Sums of squares for the gap of a qubit chain with a matrix-product ground state

On an infinite chain with the states |0⟩, |1⟩, Ω has amplitudes ⋯A(s₁)A(s₂)⋯, where
A(0) = [[1,−1], [2,−2]]
A(1) = [[1,−1], [1,2]]
In H = Σhᵢ, each h projects 3 adjacent sites on the kernel of their density matrix in Ω. Bound the bulk gap Δ.

All bounds are rounded outwards (lower ones down, upper ones up). The percentage width comes from the printed bounds.

The entries of A(s₁)A(s₂)A(s₃) give the 3-site states that occur in Ω:
(1,1): |000⟩ − 6|010⟩ − 3|011⟩ + |100⟩ − 6|110⟩ − 3|111⟩
(1,2): −|000⟩ + 3|001⟩ + 6|010⟩ − 6|011⟩ − |100⟩ + 3|101⟩ + 6|110⟩ − 6|111⟩
(2,1): 2|000⟩ − 12|010⟩ − 6|011⟩ − 5|100⟩ + 9|110⟩ + 6|111⟩
(2,2): −2|000⟩ + 6|001⟩ + 12|010⟩ − 12|011⟩ + 5|100⟩ − 15|101⟩ − 9|110⟩ + 3|111⟩
They span 4 of 8 dimensions. Products of length 2 span all 2×2 matrices and 3 sites have exactly 4 zero-energy states. So on any longer stretch those differ only by their end indices, and Ω is the infinite chain's only one. The range of h is the orthogonal complement, spanned by these vectors:
3|000⟩ + 3|001⟩ + |011⟩
3|000⟩ + 3|100⟩ + |110⟩
3|000⟩ + |010⟩ − 3|100⟩ − |110⟩
3|001⟩ + 2|010⟩ − 3|011⟩ + 9|101⟩ − 4|110⟩ + 7|111⟩

The transfer map E(X) = ΣA(s)XA(s)ᵀ is [[2,−2,−2,2], [3,0,−3,0], [3,−3,0,0], [5,−2,−2,8]] on X₁₁,X₁₂,X₂₁,X₂₂. From (x − 3)(x − 9)(x² + 2x + 6) = 0 its top eigenvalue is λ = 9, with left eigenvector L = [[2,−1], [−1,4]] and right R = [[4,1], [1,16]]. The next in modulus is 3, so the correlation length is 0.910.

One site has density matrix [[4,−3], [−3,6]]/10. A single mode Σₓe^(ikx)(Oₓ − ⟨O⟩)Ω is orthogonal to Ω, so Δ is at most its energy f/S, where f and S are the Fourier sums over all x of ⟨O₀†HOₓ⟩ and of the connected Cₓ = ⟨O₀†Oₓ⟩. Leaving out each O that repeats a bound:
O | ⟨O⟩ | C₀, C₁, C₂ | f | k | S | Δ ≤
|0⟩⟨0| | 2/5 | 6/25, −26/225, 46/2025 | 0.282 − 0.281 cos k + 0.0600 cos 2k | 0 | 2/35 | 1.07
|0⟩⟨1| | −3/10 | 51/100, 169/900, 331/8100 | 0.944 + 0.609 cos k − 0.0182 cos 2k | π | 193/920 | 1.52
|1⟩⟨0| | −3/10 | 31/100, 169/900, 331/8100 | 0.267 + 0.312 cos k + 0.0600 cos 2k | 0 | 279/350 | 0.802
Optimizing a plane wave of one tensor B that replaces the A's on 1, 2, 3, 4, 5, 6 sites (4, 8, 16, 32, 64, 128 parameters, 0.09 s) gives Δ ≤ 0.6529, 0.65224, 0.65194, 0.65194, 0.65194, 0.65194 at k = 0.

A short certificate, checked exactly, is M = 0.5{h₁,h₂} + 0.5{h₂,h₃} + {h₁,h₃} + 0.13h₁ + 0.27h₂ + 0.14h₃ ≥ 0, with h² = h. The anticommutators have total weight 1 at each distance up to 2, as in H², and farther terms commute and have products ≥ 0. So the translates of M add up to at most H² − 0.46H, and Δ ≥ 0.46.

Lower bounds. Let εₘ be the least nonzero level of m consecutive terms with open ends. Terms more than 2 apart commute, so their products are ≥ 0, and ‖h‖ ≤ 1. Squaring the block and adding its translates, as Knabe did, then gives Δ ≥ (mεₘ − 2²)/(m − 2). More flexibly, a semidefinite program makes Σᵢⱼhᵢhⱼ/(m − |i − j|) − γΣhᵢ/m + Y⊗1 − 1⊗Y ≥ 0 on the block, where Y acts on the excited states of m − 1 terms, within each class of strings that they connect. Over all translates Y cancels and only distant products are missing, so H² ≥ γH and Δ ≥ γ.
m | largest matrix | εₘ ≥ | Knabe | unknowns in Y | γ | seconds
3 | 32 | 0.6141 | none | 78 | 0.639 | 0.03
4 | 64 | 0.6384 | none | 406 | 0.6502 | 0.1
5 | 128 | 0.6521 | none | 1830 | 0.65179 | 2
6 | 256 | 0.6430 | none | – | not run | 0.04
7 | 512 | 0.6444 | 0.102 | – | not run | 0.3

What mattered at m = 5. Each version of that inequality is limited by a worst block state (uncertified), whose products at distance 0, 1, … add up to about the best γ, in units of its energy. With Y = 0 it has 16, 27, 14, 27, 16% of its energy on successive terms, whereas Y forces equal shares.
version | products by distance | γ
Y = 0 | 1.000, −0.390, −0.058, 0.001, ≈0 | 0.553
no products beyond distance 2 | 1.000, −0.234, −0.124 | 0.6427
full | 1.000, −0.228, −0.122, 0.002, 0.0003 | 0.65179

So 0.65179 ≤ Δ ≤ 0.65194, a width of 0.023% of the upper bound. A ring of 14 sites has gap 0.65193 (uncertified).